A particle in a polyiamond of 33 triangles

·· ·· ▲A ▼B ▲C ·· ·· ·· ·· ·· ··
·· ·· ▼D ▲E ▼F ▲G ▼H ·· ·· ·· ··
▲I ▼J ▲K ▼L ▲M ▼N ▲O ▼P ▲Q ▼R ▲S
·· ▲T ▼U ▲V ▼W ▲X ▼Y ▲Z ▼a ▲b ··
·· ·· ▲c ▼d ▲e ▼f ·· ▼g ·· ·· ··

These equilateral triangles of side 1 are joined along their common edges. Bound the lowest eigenvalue λ₁ of the continuum −∇² with hard walls. Where is the particle?

Bounds are rounded outwards (lower ones down, upper ones up), and the tabulated levels μ are rounded down. Gaps come from the printed bounds.

The area is 33√3/4, so Faber–Krahn gives λ₁ ≥ 1.271. Along the three lattice directions, chord lengths ℓ are at most (6, 5, 4) in N; (6, 4, 4) in L and M; (5, 4, 4) in W. Each chord costs at least π²/ℓ², |∇ψ|² is 2/3 of the three squared derivatives' sum, and no triangle, listed or not, has a smaller Σ1/ℓ² than the first, so λ₁ ≥ (2π²/3)(1/36 + 1/25 + 1/16) ≥ 0.8571.

Crouzeix–Raviart functions are linear on each triangle and match only at edge midpoints. Their lowest level μ obeys μu = 16u − 4s, where s sums u over the other edges of an edge's two triangles. By Collatz–Wielandt, the largest s/u for any positive u on the 38 inner edges bounds μ from below:

edge | u | s | s/u ≤
AB | 7 | 13 + 12 = 25 | 3.572
AD | 13 | 7 + 38 = 45 | 3.462
BC | 12 | 7 + 34 = 41 | 3.417
CF | 34 | 12 + 54 + 54 = 120 | 3.530
DE | 38 | 13 + 54 + 70 = 137 | 3.606
EF | 54 | 34 + 38 + 70 + 54 = 196 | 3.630
EL | 70 | 38 + 54 + 71 + 91 = 254 | 3.629
FG | 54 | 34 + 54 + 35 + 72 = 195 | 3.612
GH | 35 | 54 + 72 = 126 | 3.600
GN | 72 | 54 + 35 + 93 + 78 = 260 | 3.612
IJ | 11 | 39 | 3.546
JK | 39 | 11 + 71 + 57 = 139 | 3.565
KL | 71 | 70 + 39 + 57 + 91 = 257 | 3.620
KU | 57 | 39 + 71 + 33 + 62 = 205 | 3.597
LM | 91 | 70 + 71 + 93 + 96 = 330 | 3.627
MN | 93 | 72 + 91 + 96 + 78 = 337 | 3.624
MW | 96 | 91 + 93 + 81 + 82 = 347 | 3.615
NO | 78 | 72 + 93 + 48 + 69 = 282 | 3.616
OP | 48 | 78 + 69 + 25 = 172 | 3.584
OY | 69 | 78 + 48 + 70 + 54 = 250 | 3.624
PQ | 25 | 48 + 16 + 25 = 89 | 3.560
QR | 16 | 25 + 25 + 5 = 55 | 3.438
Qa | 25 | 25 + 16 + 33 + 16 = 90 | 3.600
RS | 5 | 16 | 3.200
TU | 33 | 57 + 62 = 119 | 3.607
UV | 62 | 57 + 33 + 81 + 54 = 225 | 3.630
VW | 81 | 96 + 62 + 54 + 82 = 294 | 3.630
Vd | 54 | 62 + 81 + 23 + 27 = 193 | 3.575
WX | 82 | 96 + 81 + 70 + 48 = 295 | 3.598
XY | 70 | 69 + 82 + 48 + 54 = 253 | 3.615
Xf | 48 | 82 + 70 + 21 = 173 | 3.605
YZ | 54 | 69 + 70 + 33 + 24 = 196 | 3.630
Za | 33 | 25 + 54 + 24 + 16 = 119 | 3.607
Zg | 24 | 54 + 33 = 87 | 3.625
ab | 16 | 25 + 33 = 58 | 3.625
cd | 23 | 54 + 27 = 81 | 3.522
de | 27 | 54 + 23 + 21 = 98 | 3.630
ef | 21 | 48 + 27 = 75 | 3.572

So μ ≥ 16 − 4×98/27 = 40/27, from EF, VW, YZ and de. Liu's bound 1/λ₁ ≤ 1/μ + (0.1893h)² allows for what such functions miss on triangles of side h. With h = 1 it gives λ₁ ≥ 1.406. From above, take a continuous piecewise linear ψ with these values on the lattice with h = 1/2, where dots lie on the wall:

             ·   ·   ·
           ·   2   2   ·
         ·   2   5   5   ·   ·   ·
           ·   6  10   9   4   ·
     ·   ·   ·  11  15  11   ·   ·   ·   ·   ·
   ·   1   4  11  18  18  13   7   4   1   0   ·
 ·   ·   ·   9  16  20  18  13   8   4   ·   ·   ·
       ·   4  10  16  17  12   8   4   2   ·
     ·   ·   ·   9  12   9   ·   2   ·   ·   ·
           ·   3   6   5   ·   ·   ·
         ·   ·   ·   ·   ·       ·

With Σψ² = 4362 and Σψψ′ = 11299 over neighbouring pairs, λ₁ ≤ 32(13086 − 11299)/(13086 + 11299) ≤ 2.346. On finer meshes, the same two methods give:

h | edges | μ | lower | upper | gap/upper | time
1/2 | 175 | 1.831 | 1.801 | 2.331 | 23% | 20 ms
1/4 | 746 | 1.9537 | 1.945 | 2.150 | 9.5% | 30 ms
1/8 | 3076 | 2.0056 | 2.003 | 2.086 | 4.0% | 70 ms
1/16 | 12488 | 2.0276 | 2.027 | 2.062 | 1.7% | 0.8 s (also bounding λ₂ to λ₅)

Given λ₂ ≥ 4.22 from the last mesh, Lehmann–Goerisch with 3605 quartic functions narrows this to 2.04400 ≤ λ₁ ≤ 2.04417.

From the largest down, the probabilities in the best trial state, and in brackets those of the Crouzeix–Raviart eigenvector at h = 1 (both uncertified), are M 15.1% (12.6%), W 13.4% (10.7%), N 9.6% (9.5%), L 8.7% (8.8%), X 7.4% (6.6%), V 6.7% (6.3%), O 6.0% (6.2%), Y 5.9% (6.0%), E 4.1% (4.4%), K 3.7% (4.6%), G 3.4% (4.4%), U 3.4% (3.8%) and the other 21 together 12.6% (16.1%).